The three lowest ³S levels of O⁶⁺, with the repulsion screened at κ = 4

Two electrons move in continuous space around a fixed nucleus of charge 8. In atomic units,
H = p₁²/2 + p₂²/2 − 8/r₁ − 8/r₂ + exp(−4r₁₂)/r₁₂.
The ³S sector has L = 0, even parity and antisymmetry in the positions of 1 and 2. Its continuum starts at E∞ = −32, the 1s energy of O⁷⁺. Enclose its lowest levels E₁ ≤ E₂ ≤ E₃, relative to the binding energies Bₖ = E∞ − Eₖ, taking the bound on E₄ from a homotopy.

Bounds and the final ranges are rounded outwards (lower ends down, upper ends up), but Ritz values along the path to the nearest. Gaps, shortfalls and margins come from the printed numbers, unless stated otherwise.

The start. Dropping exp(−4r₁₂)/r₁₂ leaves the hydrogenic H(0), whose lowest ³S levels are at least −40.000 (1s2s), −35.556 (1s3s), −34.000 (1s4s), −33.280 (1s5s), −32.889 (1s6s), −32.654 (1s7s), −32.500 (1s8s) and −32.396 (1s9s).

The homotopy. H(t) = H(0) + t × exp(−4r₁₂)/r₁₂ increases with t, so a lower bound on a level holds for all later t. Each step picks a t at which level j is still under the known bound ρ on level j + 1, and bounds level j by Temple's inequality, Eⱼ ≥ ⟨H⟩ − σ²/(ρ − ⟨H⟩), for a function of 95 terms with variance σ². It starts from H(0)'s level 5, and rounds each bound down:
t | known | ⟨H(t)⟩ | σ² | new
1 | E₅ ≥ −32.889 | −33.2708 | 4.47e-5 | E₄ ≥ −33.271
So the index falls from 5 to 4, and that level's Ritz value at t = 1 is −33.271.

The lowest Ritz values along the path, in the homotopy's space of 95 terms:
t | E₁ | E₂ | E₃ | E₄
0 | −40.000 | −35.556 | −34.000 | −33.280
0.25 | −39.958 | −35.544 | −33.995 | −33.278
0.5 | −39.916 | −35.533 | −33.991 | −33.275
0.75 | −39.875 | −35.523 | −33.986 | −33.273
1 | −39.834 | −35.512 | −33.982 | −33.271

Temple and Lehmann. Take the bound on E₄ as ρ = −33.271. No level lies between E₃ and ρ, so (H − E₃)(H + 33.271) ≥ 0. Any ψ with ⟨H⟩ < −33.271 and variance σ² then gives E₃ ≥ ⟨H⟩ − σ²/(−33.271 − ⟨H⟩). Temple's bound uses the third Rayleigh–Ritz function, and Lehmann's the function that maximizes the right-hand side, among
ψ = P(Ω) exp(−8r₁ − 1.8r₂) + P(Ω − 2) exp(−12r₁ − 12r₂) − (1 ↔ 2),
where each P(n) is any polynomial of degree n in r₁, r₂, r₁₂ (absent for n < 0). The table gives the Ritz upper bound, that function's variance, the two lower bounds, and the gap from Lehmann to Ritz.
Ω | terms | Ritz | σ² | Temple | Lehmann | gap/B₃ | seconds
1 | 4 | −1.0 | 612 | – | – | – | 0.03
2 | 10 | −32.2 | 200 | – | – | – | 0.04
3 | 21 | −33.962 | 1.03 | −35.5 | −33.998 | 0.018 | 0.1
4 | 38 | −33.9814 | 0.0401 | −34.038 | −33.9831 | 8.6e-4 | 0.2
5 | 63 | −33.98189 | 0.00109 | −33.9835 | −33.98218 | 1.5e-4 | 0.6
6 | 97 | −33.981895 | 1.86e-4 | −33.98216 | −33.981964 | 3.5e-5 | 1
7 | 142 | −33.981896 | 3.72e-5 | −33.981949 | −33.981910 | 7.1e-6 | 2
8 | 199 | −33.9818963 | 5.86e-6 | −33.9819046 | −33.9818984 | 1.1e-6 | 5
Up to Ω = 2 the Ritz value exceeds −33.271, so no lower bound is given. At Ω = 3, by the unrounded values, Lehmann gives up about 0.0069 in ⟨H⟩ to cut σ² from 1.03 to 0.0289. Interval arithmetic certifies −33.9818984 ≤ E₃ ≤ −33.9818963, and the upper bound gives the scale B₃ ≈ 1.982.

A certificate of 10 terms:
ψ = (1 − 6.08r₂ − 0.0516r₁₂ + 8.66r₂² + 0.0503r₁₂² − 3.64r₂³ − 0.0191r₁₂³ + 0.344r₂⁴ + 0.00323r₂r₁₂³) exp(−8r₁ − 1.8r₂) + (−0.111r₂) exp(−12r₁ − 12r₂) − (1 ↔ 2)
has ⟨H⟩ ≈ −33.97938 and σ² ≈ 0.00376. Subtracting 0.00376/0.70838 gives E₃ ≥ −33.9847, which is 0.0014 B₃ short of the upper bound. Refitting without each term in turn, with unrounded coefficients, multiplies the shortfall by 29, 35, 3.8, 29, 2.4, 18, 1.7, 6.7, 1.3, 1.2.

Uncertified moments of three trial functions for E₃, where a cusp is the mean logarithmic slope of ψ at contact:
function | Ritz, Ω = 3 | Lehmann, Ω = 3 | Ritz, Ω = 8
⟨r₁⟩ = ⟨r₂⟩ | 1.739 | 1.783 | 1.607
⟨r₁₂⟩ | 3.297 | 3.385 | 3.035
⟨1/r₁₂⟩ | 0.3979 | 0.3669 | 0.4382
cusp in r₁ (Kato's value: −8) | −7.963 | −8.000 | −8.000

Level 2. The lower bound on E₃, rounded down, now serves as ρ = −33.99, with
ψ = P(Ω) exp(−8r₁ − 3r₂) + P(Ω − 2) exp(−12r₁ − 12r₂) − (1 ↔ 2).
Ω | terms | Ritz | σ² | Temple | Lehmann | gap/B₂ | seconds
1 | 4 | −30.7 | 484 | – | – | – | 0.03
2 | 10 | −35.44 | 3.53 | −37.9 | −35.77 | 0.094 | 0.04
3 | 21 | −35.5107 | 0.0738 | −35.560 | −35.5129 | 6.3e-4 | 0.1
4 | 38 | −35.51171 | 0.00367 | −35.5142 | −35.51188 | 4.8e-5 | 0.3
5 | 63 | −35.5117258 | 9.18e-5 | −35.511787 | −35.511752 | 7.5e-6 | 0.6
6 | 97 | −35.5117261 | 2.06e-5 | −35.511740 | −35.5117319 | 1.7e-6 | 1
Up to Ω = 1 the Ritz value exceeds −33.99, so no lower bound is given. At Ω = 2, by the unrounded values, Lehmann gives up about 0.034 in ⟨H⟩ to cut σ² from 3.53 to 0.501. So −35.5117319 ≤ E₂ ≤ −35.5117261, and the upper bound gives the scale B₂ ≈ 3.512.

A certificate of 9 terms:
ψ = (1 − 5.05r₂ − 0.181r₁₂ + 1.15r₂² + 0.227r₁₂² + 3.65r₂³ − 0.123r₁₂³ + 0.0238r₁₂⁴) exp(−8r₁ − 3r₂) + (1.26r₂r₁₂) exp(−12r₁ − 12r₂) − (1 ↔ 2)
has ⟨H⟩ ≈ −35.50928 and σ² ≈ 0.00550. Subtracting 0.00550/1.51928 gives E₂ ≥ −35.5130, which is 3.6e-4 B₂ short of the upper bound. Refitted without each term in turn, the shortfall grows by factors of 66, 82, 5.7, 3.6, 2.8, 210, 1.8, 1.4, 2.8.

Where the slack in E₂ is. By quadrature, each range of the larger distance holds these shares of the Ritz function's probability and variance:
max(r₁, r₂) | probability at Ω = 5 | σ² at Ω = 2 | σ² at Ω = 5
below 0.06 | < 0.1% | 3.6% | 0.2%
0.06 to 0.3 | 0.5% | 52.0% | 33.6%
0.3 to 2 | 69.4% | 42.1% | 62.8%
2 to 4 | 30.0% | 2.3% | 3.2%
above 4 | 0.1% | < 0.1% | 0.2%

Level 1. The lower bound on E₂, rounded down, now serves as ρ = −35.52, with
ψ = P(Ω) exp(−8r₁ − 4.5r₂) + P(Ω − 2) exp(−12r₁ − 12r₂) − (1 ↔ 2).
Ω | terms | Ritz | σ² | Temple | Lehmann | gap/B₁ | seconds
0 | 1 | −35.3 | 536 | – | – | – | 0.02
1 | 4 | −39.77 | 6.02 | −41.2 | −40.00 | 0.029 | 0.03
2 | 10 | −39.8334 | 0.0580 | −39.847 | −39.8353 | 2.4e-4 | 0.05
3 | 21 | −39.83404 | 0.00424 | −39.83503 | −39.83419 | 1.9e-5 | 0.1
4 | 38 | −39.8340507 | 1.46e-4 | −39.834085 | −39.834068 | 2.2e-6 | 0.3
Up to Ω = 0 the Ritz value exceeds −35.52, so no lower bound is given. At Ω = 2, by the unrounded values, Lehmann gives up about 0.0015 in ⟨H⟩ to cut σ² from 0.0580 to 0.0140. So −39.834068 ≤ E₁ ≤ −39.8340507, and the upper bound gives the scale B₁ ≈ 7.834.

A certificate of 8 terms:
ψ = (r₂ + 1.02r₁ + 0.184r₁₂ + 4.91r₂² − 1.85r₁r₂ + 0.389r₁r₁₂ − 0.104r₁₂² + 0.582r₁r₂²) exp(−8r₁ − 4.5r₂) − (1 ↔ 2)
has ⟨H⟩ ≈ −39.83334 and σ² ≈ 0.00838. Subtracting 0.00838/4.31334 gives E₁ ≥ −39.8353, which is 1.6e-4 B₁ short of the upper bound. Refitted without each term in turn, the shortfall grows by factors of 42, 35, 7.6, 640, 19, 3.0, 3.1, 4.6.

What mattered for E₁. With the space at Ω = 3 restricted in one way at a time, the unrounded bounds lie this far from the unrounded Ritz value at Ω = 4, in units of B₁:
restriction | terms | Ritz above | Lehmann below
full space | 21 | 1.3e-6 | 1.8e-5
without exp(−12r₁ − 12r₂) | 20 | 2.3e-6 | 2.1e-5
no r₁₂ in P | 11 | 5.6e-5 | 0.0013
even powers of r₁₂ in P | 14 | 1.8e-5 | 7.5e-4
P linear in r₁₂ | 17 | 5.6e-6 | 2.0e-4
P quadratic in r₁₂ | 20 | 1.6e-6 | 3.8e-5

What the starting level buys:
start at t = 0 | steps in t | E₄ ≥ | margin over E₃'s upper bound, in B₃
E₄ ≥ −33.28 | none | −33.28 | 0.35
E₅ ≥ −32.889 | 1 | −33.271 | 0.36
E₆ ≥ −32.654 | 1, 1 | −33.271 | 0.36
E₇ ≥ −32.5 | 1, 1, 1 | −33.271 | 0.36
E₈ ≥ −32.396 | 1, 1, 1, 1 | −33.271 | 0.36

What follows. One unit of energy is about 27.211 eV, and the approximate values come from the lower ends. The last 2 columns show how far each lower bound falls short of the best upper one, divided by that level's scale.
k | Bₖ | ≈ Bₖ in eV | H(0) | Lehmann
1 | 7.8340507 to 7.8340680 | 213 | 0.021 | 2.2e-6
2 | 3.5117261 to 3.5117319 | 95.6 | 0.013 | 1.7e-6
3 | 1.9818963 to 1.9818984 | 53.9 | 0.0091 | 1.1e-6
The fourth ³S level is bound by at most 1.3.